A one-dimensional cluster A₂BC with contact forces

The real line holds two bosons A of mass 9, one particle B of mass 1 and one particle C of mass 3. H = Σpᵢ²/2mᵢ + Σgᵢⱼδ(xᵢ − xⱼ) over six pairs (ħ = 1), where g(AA) = −2, g(AB) = −1, g(AC) = −3 and g(BC) = −1. Is A₂BC stable, and where is the bottom E of its spectrum?

Decimal bounds, including those on the margin of stability, are rounded outwards (lower ones down, upper ones up). Percentages come from the printed bounds.

A pair of reduced mass μ has the cusp exp(−κ|x|), with κ = −μg: κ(AA) = 2 × 9/2 = 9, κ(AB) = 1 × 9/10 = 9/10, κ(AC) = 3 × 9/4 = 27/4 and κ(BC) = 1 × 3/4 = 3/4. So A₂ is bound at −½ × 9 × 2 = −9, AB is bound at −½ × 9/10 × 1 = −9/20, AC is bound at −½ × 27/4 × 3 = −81/8 and BC is bound at −½ × 3/4 × 1 = −3/8.

Hall–Post: the internal kinetic energy is the sum of the pairs' relative ones with weights (mᵢ + mⱼ)/22, and each weight divides that pair's energy. That gives E ≥ −9/(9/11) − 2 × (9/20)/(5/11) − 2 × (81/8)/(6/11) − (3/8)/(2/11) = −20867/400 = −52.1675.

Barta: E is at least the least Hψ/ψ of any positive ψ. The product ψ of the six cusps cancels every δ, and decays in each gap at the rate a = Σκ of the pairs spanning it. With vᵢ = −∂ᵢ ln ψ/mᵢ, the six orderings up to reflection have
ordering | a | v | Hψ/ψ = −Σ½mv² | probability, rounded to sum to 1
AABC | 333/20, 153/10, 57/4 | −37/20, 3/20, 21/20, 19/4 | −12321/800 − 81/800 − 441/800 − 1083/32 = −19959/400 | 0.0530
AACB | 333/20, 153/10, 51/20 | −37/20, 3/20, 17/4, 51/20 | −12321/800 − 81/800 − 867/32 − 2601/800 = −18339/400 | 0.2960
ABAC | 333/20, 87/5, 57/4 | −37/20, −3/4, 7/20, 19/4 | −12321/800 − 9/32 − 441/800 − 1083/32 = −20031/400 | 0.0466
ABCA | 333/20, 87/5, 333/20 | −37/20, −3/4, 1/4, 37/20 | −12321/800 − 9/32 − 3/32 − 12321/800 = −12471/400 | 0.0399
ACAB | 333/20, 87/5, 51/20 | −37/20, −1/4, 33/20, 51/20 | −12321/800 − 3/32 − 9801/800 − 2601/800 = −12399/400 | 0.2603
BAAC | 51/20, 87/5, 57/4 | −51/20, −33/20, 7/20, 19/4 | −2601/800 − 9801/800 − 441/800 − 1083/32 = −19959/400 | 0.3042
The least value, in ABAC, proves E ≥ −20031/400 = −50.0775. The probabilities go as 1/Πa, and averaging with their unrounded values gives E ≤ −43.0402.

The v need not be a gradient. Squaring ∂ᵢ + mᵢvᵢ proves E ≥ −max Σ½mv² whenever the separation speeds of two neighbours, before and after their exchange, add up to at least −2g: 4 for AA, 2 for AB, 6 for AC and 2 for BC. The optimum rounds to this, with v reversed and negated in mirror images.
ordering | v | Σ½mv²
AABC | −1.78, 0.22, 1, 4.36 | 43.49
AACB | −1.83, 0.17, 4.06, 2.7 | 43.5705
ABAC | −1.82, −0.73, 0.49, 4.26 | 43.4741
ABCA | −2.13, −0.99, 0.01, 2.24 | 43.48545
ACAB | −2.22, −0.15, 1.96, 2.82 | 43.47495
BAAC | −2.5, −1.59, 0.41, 4.34 | 43.5113
In BAAC, for instance, BA has 0.91 + 1.09 = 2 with ABAC, AA has 2 × 2 = 4 and AC has 3.93 + 2.07 = 6 with BACA. Hence E ≥ −43.5705.

For an upper bound, let the rate in a gap depend freely on the two groups that it separates: a = 17.4 for A–ABC, 2.6 for B–A₂C, 13.4 for C–A₂B, 14.9 for A₂–BC and 18 for AB–AC.
ordering | probability | v | Σ½mv² | contacts Σga
AABC | 0.0574 | −29/15, 5/18, 1.5, 67/15 | 48.22 | −34.8 − 14.9 − 13.4 = −63.1
AACB | 0.2958 | −29/15, 5/18, 4.1, 2.6 | 45.76 | −34.8 − 44.7 − 2.6 = −82.1
ABAC | 0.0475 | −29/15, −0.6, 23/45, 67/15 | 48.10 | −17.4 − 18 − 40.2 = −75.6
ABCA | 0.0366 | −29/15, −0.6, 0.2, 29/15 | 33.88 | −17.4 − 18 − 52.2 = −87.6
ACAB | 0.2448 | −29/15, −0.2, 77/45, 2.6 | 33.44 | −52.2 − 54 − 2.6 = −108.8
BAAC | 0.3179 | −2.6, −77/45, 23/45, 67/15 | 47.66 | −2.6 − 36 − 40.2 = −78.8
The unrounded entries give E ≤ −43.2256, and sums of 3, 8 and 24 such functions, with identical particles told apart and then symmetrized, give −43.2570, −43.3087 and −43.3177 (1.1 s).

Against E ≤ −43.3177, relative gaps are 20% for Hall–Post, 16% for Barta and 0.46% for the unrounded v, whose bound is −43.5170 (20 ms). Uncertified, the optimum's multipliers (and the trial state) give probability 0.336 (0.324) to BAAC, 0.301 (0.297) to AACB and 0.219 (0.237) to ACAB, the trial state's three likeliest orderings, while ⟨δ⟩ is 11.56 (11.79) for AA, 2.33 (2.34) for AB, 9.50 (9.36) for AC and 2.27 (2.24) for BC.

The same bound on the fragments gives thresholds of at least −39.8251 for B + A₂C, at least −11.7582 for A + ABC, at least −10.7251 for C + A₂B, −423/40 for AB + AC and −75/8 for A₂ + BC. So A₂BC is stable, by at least 3.4926, or about 8.1% of |E|.